Two unequal rooms joined by two doors

The hard box 0 < x < 13, 0 < y < 9 has a thin hard wall at x = 10, open for 0 < y < 3 and 4 < y < 5. Bound the lowest levels of the continuum −∇².

Bounds, including those on the lowest level's shift, are rounded outwards (lower ones down, upper ones up). Gaps, percentages and the shift come from the printed numbers.

Without the wall, the first levels are 250π²/13689 = 0.1802 and 493π²/13689 = 0.3554. With the doors shut, the first is 181π²/8100 = 0.220543. At energy E, the mode sin qy with q = mπ/9 has κ = √(q² − E), and with unit value at the wall and zero at both ends, its slope drops there by D = κ(coth 10κ + coth 3κ).

Weinstein's method lowers the levels by relaxing ψ = 0 on the wall to the single condition ∫gψ dy = 0. Take g = 11 on (3, 3.25), 5 on (3.25, 3.75), 10 on (3.75, 4), 12 on (5, 5.25) and 2 on (5.25, 9), so that G = ∫g sin qy dy = [11 cos(3q) − 6 cos(13q/4) + 5 cos(15q/4) − 10 cos(4q) + 12 cos(5q) − 10 cos(21q/4) − 2 cos(9q)]/q. At E = 0.216:

m | κ | D | G | G²/D ≤
1 | 0.30684366i | −3.953 | 14.399 | −52.44
2 | 0.5209 | 1.090 | −1.708 | 2.68
3 | 0.9384 | 1.884 | −2.684 | 3.83
4 | 1.3166 | 2.634 | −5.318 | 10.74
5 | 1.6823 | 3.365 | 0.127 | 0.01
6 | 2.042 | 4.084 | 1.339 | 0.44
7 | 2.399 | 4.798 | 5.814 | 7.05
8 | 2.7536 | 5.507 | 0.353 | 0.03
9 | 3.107 | 6.214 | −5.141 | 4.26
10 | 3.4596 | 6.919 | −3.877 | 2.18

The later terms add at most 12.71, for a total of at most −8.51. A negative total means that the constraint removes the one level below E, so λ₁ ≥ 0.216. From above, let ψ solve −∇²ψ = Eψ in each room. Across the doors it is piecewise linear, with 0 at the ends and 6 at 1.5, 6 at 2.5 and 5 at 4.5. Its transform is F = [4 sin(3q/2) + 12 sin(5q/2) − 12 sin(3q) − 10 sin(4q) + 20 sin(9q/2) − 10 sin(5q)]/q². At E = 0.218:

m | κ | D | F | F²D ≤
1 | 0.31008552i | −7.3765 | 9.0611 | −605.6
2 | 0.5190 | 1.0863 | 10.0320 | 109.4
3 | 0.9373 | 1.881 | 6.676 | 83.9
4 | 1.316 | 2.633 | 5.002 | 65.9
5 | 1.682 | 3.364 | 2.712 | 24.8
6 | 2.0417 | 4.083 | −2.369 | 23.0
7 | 2.3984 | 4.797 | −4.629 | 102.8
8 | 2.753 | 5.506 | −0.788 | 3.5
9 | 3.1067 | 6.213 | 2.837 | 50.1
10 | 3.4593 | 6.919 | 1.202 | 10.0

The later terms add at most 125.2, for a total of at most −7. This has the sign of ∫|∇ψ|² − Eψ², so λ₁ ≤ 0.218. With several functions of each kind the sums become matrices, whose negative eigenvalues count the levels. The first row below starts afresh, with a constant g on each piece of wall and a single hat function in each door, and later rows subdivide these, most finely near the wall's tips.

functions g, ψ | λ₁ | λ₂ | λ₃ | λ₄ | λ₁'s gap/shift | time
2, 2 | 0.2156 to 0.2186 | 0.491 to 0.507 | 0.5788 to 0.5817 | 0.815 to 0.850 | 98% | 0.1 s
8, 6 | 0.21723 to 0.21773 | 0.4994 to 0.5021 | 0.5797 to 0.5805 | 0.8254 to 0.8331 | 16% | 0.2 s
16, 14 | 0.21741 to 0.21754 | 0.5004 to 0.5011 | 0.5800 to 0.5802 | 0.8277 to 0.8296 | 4.2% | 0.2 s
33, 32 | 0.2174709 to 0.2174809 | 0.5006 to 0.5008 | 0.5801 to 0.5802 | 0.8284 to 0.8287 | 0.33% | 0.3 s

The shift of λ₁ from the shut room is 0.003062 to 0.003073, and the table divides by the first. That is 7.6% of what removing the wall would give, with 44% of it open.